Quantum bond vibrations in a C₁₈H₁₂²⁺ skeleton with two five-membered rings and two seven-membered rings

In a Su–Schrieffer–Heeger model without Coulomb terms, 16 π electrons in all, each of spin ½, move on 18 carbon atoms, bonded along 1–2–3–4–5–1, 3–10–11–12–13–14–15–9–10, 4–6–7–8–9, 12–18–17–16–13. The one-electron matrix h has −t on each of the 21 bonds, and each t is the coordinate of its own untruncated oscillator, with the potential (t − 1)²/κ and the quantum ω. In units of an unstrained bond's hopping, κ = 1 and ω = 0.1. Enclose the ground energy E, counted from the free oscillators' zero-point energy.

Bounds are rounded outwards (lower ones down, upper ones up), and both terms of a bond's energy are rounded so as to lower it. The tables' gaps come from the printed numbers.

At t = 1, det(x + h) = (x − 1)(x² + x − 1)(x¹⁵ − 19x¹³ − x¹² + 142x¹¹ + 13x¹⁰ − 530x⁹ − 64x⁸ + 1035x⁷ + 152x⁶ − 1007x⁵ − 175x⁴ + 415x³ + 75x² − 48x − 5). The occupied Hückel levels are −2.463, −2.218, −1.840, −1.531, −1.360, −1.000, −0.830, −0.618, which before rounding give −23.721. A Lewis structure that doubles 1–5, 2–3, 4–6, 7–8, 9–15, 10–11, 12–18, 13–14, at t = 2, gives E ≤ −8·3 = −24.

At any geometry the electrons' energy is at least −tr|X| − 2μ, with X = h − μ, and tr|X| ≤ tr(A + XA⁻¹X)/2 for every matrix A > 0. That is quadratic in the t's, so H lies above a set of softened harmonic oscillators. For μ = 0 and a diagonal A, each atom adds −A/2. A bond gains −ct², with c the mean of 1/A on its two atoms, and its ground energy is −c/(1 − κc) + (ω/2)(√(1 − κc) − 1).
A = 2.5, as in McClelland's bound, gives E ≥ −18·1.25 − 21(0.6667 + 0.0113) = −36.738. Better, take A = 2.4 on the twelve atoms with two bonds and 2.8 on the six atoms with three bonds:
seven bonds of type 2–2: c = 5/12, 1 − κc = 7/12, energy −0.7143 − 0.0119
ten bonds of type 2–3: c = 65/168, 1 − κc = 103/168, energy −0.6311 − 0.0109
four bonds of type 3–3: c = 5/14, 1 − κc = 9/14, energy −0.5556 − 0.01
So E ≥ −(12·2.4 + 6·2.8)/2 − 7·0.7262 − 10·0.642 − 4·0.5656 = −36.5658.

From above, relaxing the bonds to t = 1 + κp, with p the bond order, moves the levels to −3.79, −3.42, −2.87, −2.46, −2.21, −1.68, −1.38, −1.02, at an elastic cost of 7.010. From the unrounded levels, that determinant gives E ≤ −30.662, and mixing in states with one phonon and one electron–hole pair gives E ≤ −30.770 (50 ms). The unrounded levels' HOMO–LUMO gap goes from 0.242 to 0.538. The tables give upper minus lower bound relative to the upper bound's gain over Hückel, here 7.049. The choice A = |X|, with μ at the Fermi level, makes the inequality exact at one geometry. At the relaxed one its diagonal is 2.17, 1.96, 2.32, 2.42, 1.90, 2.10, 2.20, 2.11, 2.45, 2.42, 2.09, 2.43, 2.39, 2.13, 2.07, 1.90, 2.20, 1.90. The first two rows are worked above, and the last bound is a separate certificate with a full matrix A.
A | E ≥ | gap
a number | −36.738 | 85%
by number of bonds | −36.5658 | 82%
|X| with every t ≈ 1.56 | no bound: the oscillators are unstable | undefined
|X| at the relaxed geometry | no bound: the oscillators are unstable | undefined
optimized (0.2 s) | −31.329 | 7.9%

The optimized A leaves frequencies of 0.10 to 0.78 times ω. Against the determinant it loses 0.667, 27% of that in the potential's minimum and 73% in zero-point energy, while the phonon admixture gains 0.108. Uncertified:
bonds | Hückel p | relaxed t | mean t in the lower bound
1–2 | 0.68 | 1.70 | 1.62
1–5 | 0.61 | 1.61 | 1.63
2–3 | 0.49 | 1.47 | 1.49
3–4 | 0.42 | 1.36 | 1.41
3–10 | 0.59 | 1.65 | 1.55
4–5 | 0.53 | 1.53 | 1.46
4–6 | 0.63 | 1.68 | 1.64
6–7 | 0.58 | 1.52 | 1.56
7–8 | 0.72 | 1.77 | 1.70
8–9 | 0.50 | 1.44 | 1.50
9–10 | 0.46 | 1.42 | 1.47
9–15 | 0.61 | 1.67 | 1.56
10–11 | 0.48 | 1.43 | 1.49
11–12 | 0.69 | 1.76 | 1.69
12–13 | 0.44 | 1.38 | 1.39
12–18 | 0.44 | 1.39 | 1.43
13–14 | 0.64 | 1.68 | 1.60
13–16 | 0.47 | 1.47 | 1.48
14–15 | 0.59 | 1.55 | 1.64
16–17 | 0.64 | 1.63 | 1.62
17–18 | 0.66 | 1.70 | 1.65

one change | range of relaxed t | E ≥, relaxed A | E ≥, optimized A | E ≤ | gap
ω = 0.03 | as above | unstable | −30.983 | −30.697 | 4.1%
ω = 0.3 | as above | unstable | −32.224 | −30.944 | 18%
ω = 0.5 | as above | unstable | −33.014 | −31.085 | 26%
ω = 1 | as above | unstable | −34.755 | −31.357 | 44%
κ = 0.1 | 1.04 to 1.07 | −24.497 | −24.493 | −24.426 | 9.5%
κ = 0.2 | 1.08 to 1.15 | −25.271 | −25.258 | −25.131 | 9.0%
κ = 0.3 | 1.12 to 1.22 | −26.045 | −26.018 | −25.835 | 8.7%
κ = 1.2 | 1.42 to 1.94 | unstable | −32.871 | −32.187 | 8.1%
κ = 1.5 | 1.50 to 2.21 | unstable | −35.208 | −34.320 | 8.4%